A spin-4 Bose gas with collision energies 0, 2, 6, 3, 1: bounds for all particle numbers

N bosons of spin f = 4 share one spatial mode, so each has 9 states. With n_F the number of pairs of total spin F = 0, 2, 4, 6, 8,
H = 2 n₂ + 6 n₄ + 3 n₆ + n₈.
Bound the ground-state energy E_N for every N, and the energy per pair e = lim 2E_N/N².

After allowing for any numerical error, bounds are rounded outwards (lower ones down, upper ones up). Gaps and percentages come from the printed numbers.

The energy per pair is linear in the fractions x_F of pairs with each F, and any condensate bounds it from above. In one Zeeman state the x_F are squared Clebsch–Gordan coefficients, and the energies are about 1 for |4⟩, 1.933 for |3⟩, 3.083 for |2⟩, 2.540 for |1⟩ and 2.246 for |0⟩. The lowest has x = (0, 0, 0, 0, 1). Among all superpositions of two Zeeman states, the following have the two lowest interior minima. The state √p |3⟩ + √(1 − p) |2⟩ has (29/15) p² + (2204/715) (1 − p)² + (14/5) p(1 − p), which is at most 1.80497 at p = 0.759. The state √p |1⟩ + √(1 − p) |−1⟩ has at most (7627/3003) p² + (7627/3003) (1 − p)² + 2.785815 p(1 − p), which is at most 1.96636 at p = 1/2. A search over all 9 amplitudes finds nothing below the best of these, so e ≤ 1.00000, with x ≈ (0, 0, 0, 0, 1.000).

For k = 1, …, 8, the rank-k multipole's square, N + 2 Σ R_k(F) n_F with the 6j symbol R_k(F) = 9{4 4 F; 4 4 k}, isn't negative. So G_k = Σ R_k(F) x_F ≥ −1/(N − 1), which tends to 0. Minimizing over the x_F under such conditions bounds e from below. Start from e ≥ 0 at x₀ = 1, and each time impose the violated one that gains most. Bounds come from the unrounded minima.
1. G₇ = (−1430 x₀ + 364 x₂ + 560 x₄ + 76 x₆ + x₈)/1430 is −1 there. Imposing G₇ ≥ 0 gives e ≥ 0.99930, at x₀ ≈ 0.001 and x₈ ≈ 0.999. In its place, G₅ (which was −1.0) would give 0.97278, G₃ (which was −1.0) would give 0.79710 and G₁ (which was −1.0) would give 0.55555.
All 8 now hold. As Σ x_F = 1,
2 x₂ + 6 x₄ + 3 x₆ + x₈ = 1430/1431 + (1430/1431) G₇ + (356/477) x₂ + (6596/1431) x₄ + (929/477) x₆,
so for every N, (1430/1431) N(N − 1) − (1430/1431) N ≤ 2E_N ≤ N(N − 1).

Unrounded, the best condensate has G₁ ≈ 0.80, G₂ ≈ 0.51, G₃ ≈ 0.25, G₄ ≈ 0.098, G₅ ≈ 0.028, G₆ ≈ 0.0056, G₇ ≈ 0.00070, G₈ ≈ 4.1×10⁻⁵. Its excess of 0.0007 over 0.9993 comes from the certificate's terms (multiplier times value in the unrounded state), led by (1430/1431)·0.000699 for G₇ (100%).

Any q of the bosons have at least the q-particle ground energy, so that energy per pair also bounds e. It can be taken for the plain H, or after subtracting the best multiples of the G_k.
q | levels | e ≥, plain | e ≥, with G_k | gap | time
2 | 5 | 0.00000 | 0.99930 | 0.042% | <1 ms
3 | 13 | 0.99999 | 0.99999 | 0.00060% | 30 ms
4 | 33 | 0.99999 | 0.99999 | 0.00060% | 40 ms
6 | 151 | 0.99999 | 0.99999 | 0.00060% | 60 ms
8 | 526 | 0.99999 | 0.99999 | 0.00060% | 0.3 s
Gaps are shares of 8/3 − 1.00000, the gain over the mean pair energy. So 0.99999 ≤ e ≤ 1.00000, with the lower bound from the row q = 3, whose own certificate isn't printed.

At finite N, the bounds on E_N are:
N | ≥ (same certificate) | ≥ (linear program at this N) | ≤ (diagonalization) | ≤ (condensate)
6 | 11.9 | 11.9 | 15.0 | 15.0
8 | 23.9 | 23.9 | 28.0 | 28.0
9 | 31.4 | 31.4 | 36.0 | 36.0
12 | 59.9 | 59.9 | 66.0 | 66.0
16 | 111.9 | 111.9 | 120.0 | 120.0